Temple and Schur bounds for Mn₄ as a triangle with a dangling site

Sites 1, 2 are Mn⁴⁺ (s = 3/2); site 3 is Mn³⁺ (s = 2); site 4 is Mn²⁺ (s = 5/2). H = Σ J Sᵢ·Sⱼ over 4 bonds (model values, cm⁻¹):
J = 30 on 1–3
J = 20 on 1–2, 2–3
J = −3 on 3–4
Bound E(S), the lowest energy of total spin S, and find the ground state's spin.

Bounds are rounded outwards (lower ones down, upper ones up), and the squared elements w and the terms of Schur's sum are rounded up. Errors and differences come from the printed numbers.

With S(…) summing spins, H is H₀ = 30 S₁·S₃ + 20 S(1,3)·S₂ plus V = −3 S₃·S₄. If S(1,3) and S(1,2,3) have spins a and b, H₀ has Kambe's levels ε = 5 a(a+1) + 10 b(b+1) − 183.75. Also −3 S₃·S₄ ≥ −3×2×(5/2) = −15.

By Weyl, a sector's nth level is at least its nth ε − 15; ρ is this bound for n = 2. Its first Kambe state has ⟨H⟩ = η ≥ E, where each bond of V adds J × projection factors × the dot product of the groups it joins. V's squared elements w to other states follow from 6j symbols, and only nonzero ones are listed. Temple gives E ≥ η − Σw/(ρ − η) if η < ρ. The Schur complement gives E ≥ L if L < ρ and Σ w/(ε − 15 − L) ≤ η − L.

S = 3/2, 12 multiplets: (a, b) = (1/2, 1) at ε = −160, (3/2, 1) at −145, (5/2, 1) at −120, (1/2, 2) at −120, …
  η = −160 − 3×(−1/2)×(−7/2) = −165.25, and ρ = −160.
  To (3/2, 1) at −145: w = 3²×245/32 < 68.91
  To (1/2, 2) at −120: w = 3²×63/16 < 35.44
  To (3/2, 2) at −105: w = 3²×63/32 < 17.72
  Temple: E ≥ −165.25 − 122.07/5.25 ≥ −188.51, worse than Weyl's −175.
  Schur: L = −172.2 works, as 68.91/12.2 + 35.44/37.2 + 17.72/52.2 ≤ 5.649 + 0.953 + 0.34 = 6.942 ≤ 6.95.

S = 5/2, 14 multiplets: (a, b) = (3/2, 0) at ε = −165, (1/2, 1) at −160, (3/2, 1) at −145, (5/2, 1) at −120, …
  η = −165 + 0 = −165, and ρ = −175.
  To (1/2, 1) at −160: w = 3²×35/8 = 39.375
  To (3/2, 1) at −145: w = 3²×7 = 63
  To (5/2, 1) at −120: w = 3²×49/8 = 55.125
  Temple fails, as η ≥ ρ.
  Schur: L = −179.12 works, as 39.375/4.12 + 63/19.12 + 55.125/44.12 ≤ 9.558 + 3.295 + 1.25 = 14.103 ≤ 14.12.

S = 7/2, 13 multiplets: (a, b) = (1/2, 1) at ε = −160, (3/2, 1) at −145, (5/2, 1) at −120, (1/2, 2) at −120, …
  η = −160 − 3×(−1/2)×(5/2) = −156.25, and ρ = −160.
  To (3/2, 1) at −145: w = 3²×125/32 < 35.16
  To (1/2, 2) at −120: w = 3²×135/16 < 75.94
  To (3/2, 2) at −105: w = 3²×135/32 < 37.97
  Temple fails, as η ≥ ρ.
  Schur: L = −165.72 works, as 35.16/5.72 + 75.94/30.72 + 37.97/45.72 ≤ 6.147 + 2.473 + 0.831 = 9.451 ≤ 9.47.

Diagonalization certifies −168.8322 ≤ E(3/2) ≤ −168.8321. Errors from that upper end, relative to η − E ≈ −165.25 + 168.8321 = 3.5821, with Schur and Ritz keeping the lowest Kambe states exactly:
  Weyl: ≥ −175 (172%)
  Temple: ≥ −188.51 (549%)
  1 state: ≥ −172.2 (94%), ≤ −165.25 (100%)
  2 states: ≥ −169.25 (12%), ≤ −167.80 (29%)
  4 states: ≥ −169.04 (5.8%), ≤ −168.31 (15%)
  5 states: ≥ −168.845 (0.36%), ≤ −168.791 (1.1%)
  9 states: ≥ −168.8322 (<0.01%), ≤ −168.8321 (<0.01%)
Second-order perturbation theory, −165.25 − 68.91/15 − 35.44/40 − 17.72/55 ≈ −171.05, is too low by 62% of η − E.

For other spins Weyl gives E(1/2) ≥ −135 from (1/2, 2), E(9/2) ≥ −135 from (1/2, 2), E(11/2) ≥ −60 from (3/2, 3), and no less for the rest. That leaves S = 3/2 and 5/2 open. With every sector diagonalized, E(5/2) ≤ −172.091 and any other spin has E ≥ −168.8322, so 5/2 is lowest, by at least 3.2588 cm⁻¹.